Lattice gas on a chain with the infinite-range repulsion 64(1/2)ʳ, altered at short range

Each site of an infinite chain holds at most one classical particle, and every pair at distance r costs V(r) = 64(1/2)ʳ, except that V(1) = 16 and V(3) = 16. Bound the least energy per site, E₀, over all configurations of density θ = 3/8, 5/11, 5/7 or 3/4.

Bounds, including those on the terms of a sum, are rounded outwards (lower ones down, upper ones up) after allowing for numerical error, so even a round value can move by one in the last place. Gaps come from the printed bounds.

Number the particles along the chain. The distance from one to its k-th successor is an integer with mean k/θ. If a potential U is convex, Jensen's inequality says that it costs least when that distance takes only the two nearest integers. Summing over k gives Hubbard's lower bound.

Here V = 16, 16, 16, 4, 2, 1, … is not convex, as its second difference is −12 at r = 3. The greatest convex U below V differs from it in U(2) = 12 and U(3) = 8.

Another bound treats distances below R exactly, by a linear program over the frequencies of R-site windows. The positive tail can be dropped, or kept as a convex potential by extending it linearly inwards. For R = 4 the extension is 10, 8 and 6 at r = 1, 2 and 3, which leaves 6, 8 and 10 for the windows. Hubbard's bound on the convex part is then added to theirs.

At θ = 3/8, k = 1 to 3 cost at least (U(2) + 2U(3))/3 ≥ 9.3333, (2U(5) + U(6))/3 ≥ 1.6666 and U(8) = 0.25 per particle. Each further 3 in k adds 8 to the distances, and all those terms add at least 0.0493. The sum, times θ, gives E₀ ≥ 4.2372. The most even pattern, 10100100 repeated, has E ≤ 6.7373. Domains that repeat 11000110001000 on 7/12 and 11000 on 5/12 of the chain do better, with E ≤ 4.3567. So Hubbard's bound leaves a gap of 2.7% of that energy. The table gives the lower bounds from windows, with their gaps.

R | tail dropped | tail kept
4 | 2.6666 (39%) | 4.2372 (2.7%)
6 | 4.1250 (5.3%) | 4.2789 (1.8%)
8 | 4.2916 (1.5%) | 4.3518 (0.11%)
10 | 4.3333 (0.54%) | 4.3518 (0.11%)

So 4.3518 ≤ E₀ ≤ 4.3567.

At θ = 5/11, k = 1 to 5 cost at least (4U(2) + U(3))/5 = 11.2, (3U(4) + 2U(5))/5 = 3.2, (2U(6) + 3U(7))/5 = 0.7, (U(8) + 4U(9))/5 = 0.15 and U(11) = 0.03125 per particle. Each further 5 in k adds 11 to the distances, and all those terms add at least 0.00902. The sum, times θ, gives E₀ ≥ 6.9501. The most even pattern, 10101010100 repeated, has E ≤ 9.1320. Repeating 11100011000 does better, with E ≤ 7.7759. So Hubbard's bound leaves a gap of 11%.

R | tail dropped | tail kept
4 | 5.8181 (25%) | 7.6773 (1.3%)
6 | 7.2727 (6.5%) | 7.6773 (1.3%)
8 | 7.7272 (0.63%) | 7.7569 (0.24%)
10 | 7.7386 (0.48%) | 7.7739 (0.026%)

So 7.7739 ≤ E₀ ≤ 7.7759.

At θ = 5/7, k = 1 to 5 cost at least (3U(1) + 2U(2))/5 = 14.4, (U(2) + 4U(3))/5 = 8.8, (4U(4) + U(5))/5 = 3.6, (2U(5) + 3U(6))/5 = 1.4 and U(7) = 0.5 per particle. Each further 5 in k adds 7 to the distances, and all those terms add at least 0.320. The sum, times θ, gives E₀ ≥ 20.728. The most even pattern, 1110110 repeated, has E ≤ 27.015. Domains that repeat 11101110111011100 on 17/21 and 1110 on 4/21 of the chain do better, with E ≤ 25.975. So Hubbard's bound leaves a gap of 20%.

R | tail dropped | tail kept
4 | 21.333 (18%) | 25.871 (0.40%)
6 | 25.000 (3.8%) | 25.919 (0.22%)
8 | 25.690 (1.1%) | 25.967 (0.031%)
10 | 25.916 (0.23%) | 25.971 (0.015%)

So 25.971 ≤ E₀ ≤ 25.975.

At θ = 3/4, k = 1 to 3 cost at least (2U(1) + U(2))/3 ≥ 14.6666, (U(2) + 2U(3))/3 ≥ 9.3333 and U(4) = 4 per particle. Each further 3 in k adds 4 to the distances, and all those terms add at least 2.7555. The sum, times θ, gives E₀ ≥ 23.066. The most even pattern, 1110 repeated, has E ≤ 29.067. No period of up to 18 sites does better. So Hubbard's bound leaves a gap of 21%.

R | tail dropped | tail kept
4 | 23.999 (17%) | 29.066 (0.0034%)
6 | 28.000 (3.7%) | 29.066 (0.0034%)
8 | 28.749 (1.1%) | 29.066 (0.0034%)
10 | 28.999 (0.23%) | 29.066 (0.0034%)

So 29.066 ≤ E₀ ≤ 29.067, which meet to within rounding.

The linear programs took 0.7 s.